The order of the levels of a one-electron model of Ar³⁺

In the continuum in three dimensions, H = −½∇² + V(r) in atomic units, with V(r) = −(4 + 14/(1 + 2.7(e^(1.4r) − 1)))/r. The parameters are round model values. A level's label starts with its number of radial nodes plus ℓ + 1. In what order do the bound levels come, as 15 spin-½ particles fill them, and how short a proof does each step have?

Bounds are rounded outwards (lower ones down, upper ones up), and each staircase's heights away from the curve that it bounds, sometimes with an extra margin. Gaps between levels come from the printed numbers.

At a fixed energy ε, w = √r times the radial function obeys w″ = Qw in the variable ln r, with Q = (ℓ + ½)² + 2r²(V − ε). By Sturm's theorem its zeros count the sector's levels below ε, and raising Q can only remove zeros. So a staircase above Q can prove that one level is below ε, and a staircase below Q that the next is above. The table lists consecutive levels from a validated integration, with the running number of states. It then gives the gap to the next level, between the middles of their intervals and relative to the lower one's binding energy, a separating ε, and the fewest steps found for the two staircases, with at most 60 each and round radii.

level | E between | states | gap | ε | steps
1s | −119.6 and −119.5 | 2 | 88% | −46 | 5 + 4
2s | −14.47 and −14.46 | 4 | 15% | −13 | 53 + 44
2p | −12.34 and −12.33 | 10 | 76% | −6 | 5 + 8
3s | −2.986 and −2.985 | 12 | 19% | −2.6 | 44 + 44
3p | −2.410 and −2.409 | 18 | 37% | −1.8 | 13 + 6
3d | −1.511 and −1.510 | 28 | 28% | −1.3 | 12 + 24
4s | −1.081 and −1.080 | 30 | 15% | −1 | 59 + 32
4p | −0.9187 and −0.9186 | 36 | 26% | −0.75 | 15 + 14
4d | −0.6796 and −0.6795 | 46 | – | – | –
In this model the 15 particles leave three places free in 3p.

Two of these pairs of staircases are written out below. On a step of height ±k², let a be k times its length in ln r. Then y = w′/w becomes k(y + k tanh a)/(k + y tanh a) for +k², and k(y − k tan a)/(k + y tan a) for −k². A finite first step starts w at y = k, and the last step adds a zero if it's entered with y < −k. A wall is an infinitely high step, which starts w at zero or ends the count. Each row gives the radius where a step ends, its height (proved in interval arithmetic), a, the new y and the zeros so far. The proof itself uses unrounded a and y.

For 3p < −1.8, Q = 2.25 − 8r + 3.6r² − 280r/(27e^(1.4r) − 17), and a staircase above Q must give at least two zeros:
r | height | a | y | zeros
0.053 | 2.26 | – | 1.503 | 0
0.091 | 0.61 | 0.4222 | 1.027 | 0
0.13 | −0.31 | 0.1986 | 0.6671 | 0
0.17 | −1.09 | 0.2801 | 0.3099 | 0
0.215 | −1.76 | 0.3115 | −0.1092 | 0
0.285 | −2.39 | 0.4357 | −0.8571 | 0
0.59 | −3.17 | 1.296 | 10.17 | 1
1.15 | −4.91 | 1.479 | −0.2732 | 1
1.45 | −3.93 | 0.4595 | −1.346 | 1
1.8 | −2.06 | 0.3103 | −2.583 | 1
2.35 | 2.41 | 0.4139 | −5.674 | 1
3.8 | 23.65 | 2.337 | 6.206 | 2
∞ | wall | – | – | 2

For 3d > −1.8, Q = 6.25 − 8r + 3.6r² − 280r/(27e^(1.4r) − 17), and a staircase below Q must give no zeros:
r | height | a | y | zeros
0.235 | 1.36 | – | 1.166 | 0
0.37 | 0.12 | 0.1572 | 0.8001 | 0
0.52 | −0.68 | 0.2806 | 0.4395 | 0
1.5 | −1.27 | 1.194 | −1.213 | 0
2.2 | 0.28 | 0.2027 | −2.043 | 0
∞ | 4.99 | – | k ≈ 2.234 | 0

For 4p < −0.75, Q = 2.25 − 8r + 1.5r² − 280r/(27e^(1.4r) − 17), and a staircase above Q must give at least three zeros:
r | height | a | y | zeros
0.051 | 2.26 | – | 1.503 | 0
0.088 | 0.66 | 0.4432 | 1.040 | 0
0.125 | −0.26 | 0.1790 | 0.6924 | 0
0.165 | −1.03 | 0.2818 | 0.3329 | 0
0.215 | −1.74 | 0.3492 | −0.1349 | 0
0.285 | −2.49 | 0.4448 | −0.9247 | 0
0.65 | −3.34 | 1.507 | 4.270 | 1
0.92 | −5.95 | 0.8474 | 0.5056 | 1
1.35 | −7.02 | 1.016 | −2.883 | 1
3.3 | −8.15 | 2.552 | −0.5797 | 2
3.9 | −6.3 | 0.4193 | −1.893 | 2
4.6 | −2.88 | 0.2801 | −3.508 | 2
5.6 | 4.47 | 0.4159 | −7.706 | 2
8.3 | 39.19 | 2.463 | 7.203 | 3
∞ | wall | – | – | 3

For 4d > −0.75, Q = 6.25 − 8r + 1.5r² − 280r/(27e^(1.4r) − 17), and a staircase below Q must give at most one zero:
r | height | a | y | zeros
0.205 | 1.64 | – | 1.281 | 0
0.295 | 0.55 | 0.2699 | 1.014 | 0
0.39 | −0.33 | 0.1604 | 0.7168 | 0
0.49 | −1.06 | 0.2350 | 0.4031 | 0
0.59 | −1.65 | 0.2386 | 0.08425 | 0
0.73 | −2.32 | 0.3243 | −0.4200 | 0
0.9 | −2.96 | 0.3602 | −1.176 | 0
1.15 | −3.7 | 0.4715 | −3.134 | 0
3.3 | −5.2 | 2.404 | −0.4717 | 1
3.8 | −4.16 | 0.2877 | −1.154 | 1
4.4 | −2.69 | 0.2404 | −1.881 | 1
5.1 | −0.01 | 0.01476 | −2.607 | 1
6.2 | 4.42 | 0.4106 | −3.455 | 1
∞ | 14.29 | – | k ≈ 3.780 | 1